A two-dimensional exciton near a dielectric interface

At the distance d = 0.25 begins a medium with 3 times the permittivity, so v = 1/r − 0.5/√(r² + 0.25). In excitonic units the relative motion in the continuum plane has H = −½∇² + V, with V = −v. Enclose E, the lowest level with angular momentum m = 0.

Bounds are rounded outwards (lower ones down, upper ones up), and coefficients so as to raise the parabola. Gaps and percentages come from the printed numbers.

Near 0, v ≈ 1/r − 1, and far out v ≈ 0.5/r + 0.0625/r³. Since V ≥ −1/r, the Coulomb level with no nodes, n = 1/2, gives E ≥ −1²/(2·0.5²) = −2. V is concave in r², so it lies below the parabola −0.4414 + 0.04739r² that touches at r = 1.8. Its frequency is ω = √0.09478, so E ≤ −0.4414 + ω ≤ −0.1335.

The positive function ψ = (r + 1.5)^(−1.125) exp(−1.35r) has
  Hψ/ψ = V − 0.91125 + 1.05/r − 1.89375/(r + 1.5) − 1.1953125/(r + 1.5)².
Interval arithmetic shows that this exceeds −1.38 everywhere, so by Barta's theorem E does too.
Some values, each from the unrounded v:
r | r·v | V | parabola | Hψ/ψ
0.02 | 0.980 | −49.0 | −0.441 | 0.825
0.06 | 0.940 | −15.7 | −0.441 | −0.790
0.1 | 0.902 | −9.02 | −0.441 | −1.08
0.3 | 0.743 | −2.48 | −0.437 | −1.31
0.4 | 0.688 | −1.72 | −0.434 | −1.33
0.6 | 0.616 | −1.03 | −0.424 | −1.36
0.8 | 0.576 | −0.720 | −0.411 | −1.37
1 | 0.553 | −0.553 | −0.394 | −1.36
3 | 0.507 | −0.169 | −0.0149 | −1.21

Temple's E ≥ ⟨H⟩ − variance/(ρ − ⟨H⟩) needs a floor ρ under all but one level of m = 0. Counting nodes in a staircase below V gives ρ = −0.08. The trial φ = exp(−2r) has Hφ = (−2)exp(−2r) + (V + 1/r)φ, so ⟨H⟩ ≈ 2.000 − 3.264 = −1.264, the first term being kinetic, with variance 0.0361. Subtracting 0.0361/1.18 gives E ≥ −1.295.

Lehmann's and Ritz's bounds from (1 + (α − 2)r)exp(−αr), with a geometric sequence of α chosen afresh in each row. The moments (uncertified) are Ritz's, and the variance is that of the mixture with the highest Temple bound. Gaps are relative to the binding at the best upper bound.
functions | first α | ratio | ⟨r⟩ | ⟨v⟩ | variance | lower | upper | gap/binding | seconds, given the α
1 | 2 | – | 0.500 | 3.26 | 0.036 | −1.295 | −1.263 | 0.025 | 0.01
2 | 2 | 1.2 | 0.554 | 2.99 | 5.6e-4 | −1.27632 | −1.27595 | 2.9e-4 | 0.02
3 | 2 | 1.2 | 0.556 | 2.99 | 1.2e-4 | −1.27614 | −1.27602 | 9.4e-5 | 0.02
5 | 2 | 1.2 | 0.556 | 2.99 | 2.1e-6 | −1.2760471 | −1.2760456 | 1.2e-6 | 0.03

So −1.2760471 ≤ E ≤ −1.2760456. Half of the variance comes from r < 0.78 with one function, and from r < 3.3 with 5. Relative to the binding energy, the earlier lower bounds fall short of the best upper one by 57% (Coulomb) and 8.1% (Barta).

Varying d:
d | parabola | lower | upper
0.0875 | −0.1258 | −0.8538 | −0.8537
0.175 | −0.1289 | −1.1190 | −1.1189
0.25 | −0.1335 | −1.2761 | −1.2760
0.35 | −0.1433 | −1.4210 | −1.4209
0.7 | −0.214 | −1.6684 | −1.6683